Magnetization curves of an Ising model on the bcc lattice, with J₁, J₂, J₃, J₄ and J₅

The infinite bcc lattice consists of the integer points (x, y, z) with all three coordinates even or all odd, with metric R² = x² + y² + z². Each site has a spin σ = ±1, and H = Σ J σᵢσⱼ, counting each pair once, with couplings labelled by symmetry class.

class | R² | example | pairs per site
1 | 3 | (0,0,0) to (1,1,1) | 4
2 | 4 | (0,0,0) to (2,0,0) | 3
3 | 8 | (0,0,0) to (2,2,0) | 6
4 | 11 | (0,0,0) to (3,1,1) | 12
5 | 12 | (0,0,0) to (2,2,2) | 4

Bound the least energy per site E₀ at each magnetization M from 0 to 1, for (J₁, J₂, J₃, J₄, J₅) = (5, 2, −1, 3, 5), (3, −3, 1, 1, 1) and (8, 6, 3, 1, −4).

With spatial averages M = ⟨σ⟩ and C = ⟨σᵢσⱼ⟩, the energy per site is E = 4J₁C₁ + 3J₂C₂ + 6J₃C₃ + 12J₄C₄ + 4J₅C₅. An inequality that holds in every state of a small cluster can be averaged over all the cluster's symmetry images. That makes it a linear constraint on these moments in any configuration, periodic or not. Below, a, b, c, … are the values on a cluster's sites, in order, and brackets give the classes of their pairs. Coexisting domains of two structures attain the chord between their points (M, E). Kanamori's method proves a chord to be E₀ by writing E minus the chord as a sum of nonnegative terms.

For (5, 2, −1, 3, 5), E = 20C₁ + 6C₂ − 6C₃ + 36C₄ + 20C₅. A search of periodic cells suggests these structures, with moments (M, C₁, C₂, C₃, C₄, C₅):
I: σ = −1 only where x ≡ 0 mod 2 (2-site cell, B2 order); (0, −1, 1, 1, −1, 1); E = −36
II: σ = −1 only where x + y + z ≡ 0 mod 4 (4-site cell, D0₃ order); (1/2, 0, 0, 1, 0, 0); E = −6
III: σ = +1 everywhere; (1, 1, 1, 1, 1, 1); E = 76

On the pair a (0,0,0), b (3,1,1) [in class 4], L₁ = ⟨(1−a)(1−b)⟩ = 1 − 2M + C₄ ≥ 0.
On the right triangle a (−2,0,0), b (0,2,0), c (1,1,1) [bc in class 1; ab in 3; ac in 4], ⟨(a−b+c)²⟩ = 3 − 2C₁ − 2C₃ + 2C₄ ≥ 1, as the sum is odd, so L₂ = 1 − C₁ − C₃ + C₄ ≥ 0.
On the tetrahedron a (0,0,0), b (2,0,0), c (1,−1,1), d (1,1,1) [ac, ad, bc, bd in 1; ab, cd in 2], ⟨(a+b+c+d−1)²⟩ = 5 − 8M + 8C₁ + 4C₂ ≥ 1, so L₃ = 1 − 2M + 2C₁ + C₂ ≥ 0.
On the tetrahedron a (1,1,−1), b (0,2,0), c (−1,−1,1), d (2,0,2) [ab in 1; ad, bc, cd in 4; ac, bd in 5], ⟨(a+b+c+d−1)²⟩ = 5 − 8M + 2C₁ + 6C₄ + 4C₅ ≥ 1, so L₄ = 2 − 4M + C₁ + 3C₄ + 2C₅ ≥ 0.
Chord I–II is exact, as E − (60M − 36) = 4L₁ + 2L₂ + 6L₃ + 10L₄ + 4(1 − C₃) ≥ 0.
On (0,0,0), (2,2,2) [in class 5], L₅ = ⟨(1−a)(1−b)⟩ = 1 − 2M + C₅ ≥ 0.
On (0,0,0), (2,0,0) [in class 2], L₆ = ⟨(1−a)(1−b)⟩ = 1 − 2M + C₂ ≥ 0.
On (0,0,0), (1,1,1) [in class 1], L₇ = ⟨(1−a)(1−b)⟩ = 1 − 2M + C₁ ≥ 0.
Chord II–III is exact, as E − (164M − 88) = 36L₁ + 20L₅ + 6L₆ + 20L₇ + 6(1 − C₃) ≥ 0.

So in a field, with energy E − hM, M = 0 for 0 < h < 60, M = 1/2 for 60 < h < 164 and M = 1 for h > 164. A linear program at fixed M also bounds E₀, starting from the range that the one-site moment leaves each term alone (Fréchet's inequalities). The table gives its bound at the M of I and II as larger clusters are admitted, and the worst gap there, relative to the 36 by which I beats a random arrangement with the same M, which has E = 0.

M | 0 | 1/2 | gap
each term alone (Fréchet) | −88 | −6 | 144%
plus L on ≤ 3 sites | −88 | −6 | 144%
plus L on ≤ 4 sites | −36 | −6 | 0

For (3, −3, 1, 1, 1), E = 12C₁ − 9C₂ + 6C₃ + 12C₄ + 4C₅. The candidates are:
I: M = 0, E = −23
IV: σ = −1 only where z ≡ 0 mod 4 (4-site cell); (1/2, 0, 2/3, 1/3, 0, 0); E = −4
III: M = 1, E = 25

On (0,0,0), (2,2,0), (0,0,2) [ac in 2; ab in 3; bc in 5], (b+c−a)² ≥ 1 gives L₈ = 1 − C₂ − C₃ + C₅ ≥ 0.
On a (0,0,0), b (2,0,0), c (0,2,0), d (2,2,0), e (0,0,2) [ab, ac, ae, bd, cd in 2; ad, bc, be, ce in 3; de in 5], ⟨(b+c+e−a−d)²⟩ = 5 − 10C₂ + 8C₃ − 2C₅ ≥ 1, so L₉ = 2 − 5C₂ + 4C₃ − C₅ ≥ 0.
Chord I–IV is exact, as E − (38M − 23) = (9/2)L₁ + (5/2)L₄ + (19/2)L₇ + (2/3)L₈ + (5/3)L₉ ≥ 0.
Chord IV–III is exact, as E − (58M − 33) = 12L₁ + 5L₅ + 12L₇ + (2/3)L₈ + (5/3)L₉ ≥ 0.
So M = 0 for 0 < h < 38, M = 1/2 for 38 < h < 58 and M = 1 for h > 58. At M = 0 the linear program's bound, with Fréchet's inequalities always kept, drops from −23 to −29 without L₄ and −35 without L₉. No other single L matters there.

For (8, 6, 3, 1, −4), E = 32C₁ + 18C₂ + 18C₃ + 12C₄ − 16C₅. The candidates are:
V: σ = −1 only where x − z ≡ 0 mod 4 (2-site cell); (0, 0, −1/3, −1/3, 0, 1); E = −28
VI: σ = −1 only at (0,0,0), (3,1,1), (1,3,1), with periods (2,2,2), (2,−2,2), (−2,2,2) (8-site cell); (1/4, 0, −1/6, −1/6, 0, 1); E = −22
VII: σ = −1 only at (0,0,0), with periods (1,1,1), (−1,3,−1), (−1,−1,3) (4-site cell); (1/2, 1/4, 0, 0, 1/4, 1); E = −5
VIII: σ = −1 only at (0,0,0), with periods (2,2,2), (2,−2,2), (−2,2,2) (8-site cell); (3/4, 1/2, 1/2, 1/2, 1/2, 1); E = 24
III: M = 1, E = 64

On (−2,0,0), (1,1,1), (0,2,2) [bc in 1; ab in 4; ac in 5], (a+b−c)² ≥ 1 gives L₁₀ = 1 − C₁ + C₄ − C₅ ≥ 0.
On the sites of L₈, (a+b−c)² ≥ 1 gives L₁₁ = 1 − C₂ + C₃ − C₅ ≥ 0.
On the square a (0,0,0), b (2,0,0), c (0,2,0), d (2,2,0) [ab, ac, bd, cd in 2; ad, bc in 3], ⟨(a+b+c+d−1)²⟩ = 5 − 8M + 8C₂ + 4C₃ ≥ 1, so L₁₂ = 1 − 2M + 2C₂ + C₃ ≥ 0.
On a (−1,1,−1), b (1,1,−1), c (0,0,0), d (2,0,0), e (0,2,0), f (2,2,0), g (−1,1,1), k (1,1,1), add these lines, whose means follow the arrows:
  −(a + b + c + d + e + f + g + k) → −8M
  ac + ae + bc + bd + be + bf + cg + ck + dk + eg + ek + fk → 12C₁
  ab + ag + bk + cd + ce + df + ef + gk → 8C₂
  ak + bg + cf + de → 4C₃
  ad + af + dg + fg → 4C₄
Over 2⁸ states the least sum is −4, so L₁₃ = 1 − 2M + 3C₁ + 2C₂ + C₃ + C₄ ≥ 0.
Chord V–VI is exact, as E − (24M − 28) = L₁₀ + 6L₁₁ + L₁₂ + 11L₁₃ + 9(1 − C₅) ≥ 0.
On the sites of L₁₃, add:
  −3(a + b + c + d + e + f + g + k) → −24M
  ac + ae + bc + bd + be + bf + cg + ck + dk + eg + ek + fk → 12C₁
  ab + ag + bk + cd + ce + df + ef + gk → 8C₂
  ak + bg + cf + de → 4C₃
  ad + af + dg + fg → 4C₄
Over 2⁸ states the least sum is −8, so L₁₄ = 2 − 6M + 3C₁ + 2C₂ + C₃ + C₄ ≥ 0.
Chord VI–VII is exact, as E − (68M − 39) = L₁₀ + 6L₁₁ + L₁₂ + 11L₁₄ + 9(1 − C₅) ≥ 0.
On the sites of L₁₃, add:
  −5(a + b + c + d + e + f + g + k) → −40M
  ac + ae + bc + bd + be + bf + cg + ck + dk + eg + ek + fk → 12C₁
  ab + ag + bk + cd + ce + df + ef + gk → 8C₂
  ak + bg + cf + de → 4C₃
  ad + af + dg + fg → 4C₄
Over 2⁸ states the least sum is −16, so L₁₅ = 4 − 10M + 3C₁ + 2C₂ + C₃ + C₄ ≥ 0.
Chord VII–VIII is exact, as E − (116M − 63) = 3L₆ + L₁₀ + 7L₁₁ + 11L₁₅ + 8(1 − C₅) ≥ 0.
On (0,0,0), (2,2,0) [in class 3], L₁₆ = ⟨(1−a)(1−b)⟩ = 1 − 2M + C₃ ≥ 0.
Chord VIII–III is exact, as E − (160M − 96) = 12L₁ + 18L₆ + 32L₇ + 18L₁₆ + 16(1 − C₅) ≥ 0.
So M = 0 for 0 < h < 24, M = 1/4 for 24 < h < 68, M = 1/2 for 68 < h < 116, M = 3/4 for 116 < h < 160 and M = 1 for h > 160. At M = 0 the linear program's bound drops from −28 to −88/3 without L₁₀, −388/13 without L₁₁, −30 without L₁₂ and −39 without L₁₃. No other single L matters there.

The searches whose results were kept took 0.5 s, with candidate clusters and inequalities already listed.